Bazley's bounds for two electrons on a sphere, with screened Coulomb repulsion

Two electrons on the surface of a sphere in ℝ³ have H = −½(∇₁² + ∇₂²) + V, with V = 20/(0.25r + r³) along the chord r, for unit radius. E is the lowest level of symmetry ¹Fᵉ, whose states are functions of r times (ζ₁z₂ − ζ₂z₁)(ζ₁² − ζ₂²), with ζ = x + iy.

Bounds are rounded outwards (lower ones down, upper ones up). Gaps come from the printed numbers.

Write the state as f(r) times the free state with orbital momenta 1 and 3. On f, H = 7 + K + V, and means ⟨…⟩ have the weight r⁵(4 − r²)² on [0, 2]. Here Krᵏ = ¼k(k + 10) rᵏ − k(k + 4) rᵏ⁻², so Kr² = −12 + 6r² and Kr⁴ = −32r² + 14r⁴. ⟨Krᵏ⟩ = 0 and ⟨r⟩ = 320/231 give ⟨r²⟩ = 2, ⟨r³⟩ = 1280/429, ⟨r⁴⟩ = 32/7, ⟨r⁵⟩ = 1024/143, ⟨r⁶⟩ = 80/7, ⟨r⁷⟩ = 4096/221, ⟨r⁸⟩ = 640/21, ⟨r⁹⟩ = 16384/323 and ⟨r¹¹⟩ = 327680/2261.

K has eigenfunctions f₀ = 1, f₁ = 1 − (1/2)r² and f₂ = 1 − (7/6)r² + (7/24)r⁴, at 0, 6 and 14, and ⟨f₁²⟩ = ⟨1 − r² + (1/4)r⁴⟩ = 1 − 2 + 8/7 = 1/7 and ⟨f₂²⟩ = ⟨1 − (7/3)r² + (35/18)r⁴ − (49/72)r⁶ + (49/576)r⁸⟩ = 1 − 14/3 + 80/9 − 70/9 + 70/27 = 1/27. If P projects on the first n, Schwarz's inequality gives Bazley's V ≥ P(PV⁻¹P)⁻¹P. K plus this smaller operator is an n × n matrix with all other levels untouched, so its levels are lower bounds. V⁻¹ = (0.25r + r³)/20 needs
⟨f₀|0.25r + r³|f₀⟩ = ⟨(1/4)r + r³⟩ = 80/231 + 1280/429 = 10000/3003
⟨f₀|0.25r + r³|f₁⟩ = ⟨(1/4)r + (7/8)r³ − (1/2)r⁵⟩ = 80/231 + 1120/429 − 512/143 = −48/77
⟨f₁|0.25r + r³|f₁⟩ = ⟨(1/4)r + (3/4)r³ − (15/16)r⁵ + (1/4)r⁷⟩ = 80/231 + 320/143 − 960/143 + 1024/221 = 25744/51051
⟨f₀|0.25r + r³|f₂⟩ = ⟨(1/4)r + (17/24)r³ − (35/32)r⁵ + (7/24)r⁷⟩ = 80/231 + 2720/1287 − 1120/143 + 3584/663 = 464/13923
⟨f₁|0.25r + r³|f₂⟩ = ⟨(1/4)r + (7/12)r³ − (139/96)r⁵ + (161/192)r⁷ − (7/48)r⁹⟩ = 80/231 + 2240/1287 − 4448/429 + 10304/663 − 7168/969 = −399632/2909907
⟨f₂|0.25r + r³|f₂⟩ = ⟨(1/4)r + (5/12)r³ − (133/72)r⁵ + (511/288)r⁷ − (1519/2304)r⁹ + (49/576)r¹¹⟩ = 388624/2909907.
Normalized, V⁻¹ ≈ [[0.1665, −0.08246, 0.008658], [−0.08246, 0.1765, −0.09440], [0.008658, −0.09440, 0.1803]], which is inverted before rounding.
n = 1 gives the level 20/(10000/3003) ≈ 6.006, but f₁ stays at 6, so only E − 7 ≥ 6.
For n = 2, inverting and adding K gives [[7.814, 3.651], [3.651, 13.372]], with lowest eigenvalue 10.593 − √(2.779² + 3.651²) ≈ 6.005 < 14, so E − 7 ≥ 6.004.
For n = 3, inverting and adding K gives [[8.454, 5.185, 2.309], [5.185, 17.050, 5.537], [2.309, 5.537, 22.334]], with lowest eigenvalue 6.012 < 24, so E − 7 ≥ 6.012.

Rayleigh–Ritz in the same functions gives upper bounds. Here are the bounds on E − 7, with gaps relative to V's shift of this level, about 6.01.
n | lower | upper | gap
1 | 6.000 | 8.924 | 49%
2 | 6.004 | 6.032 | 0.47%
4 | 6.01383 | 6.01465 | 0.014%
8 | 6.0143025 | 6.0143037 | 2.0×10⁻⁵%
16 | 6.01430343876 | 6.01430343878 | 3.3×10⁻¹⁰%
Even functions miss the cusp f′(0)/f(0) = 16. Altogether 13.01430343876 ≤ E ≤ 13.01430343878.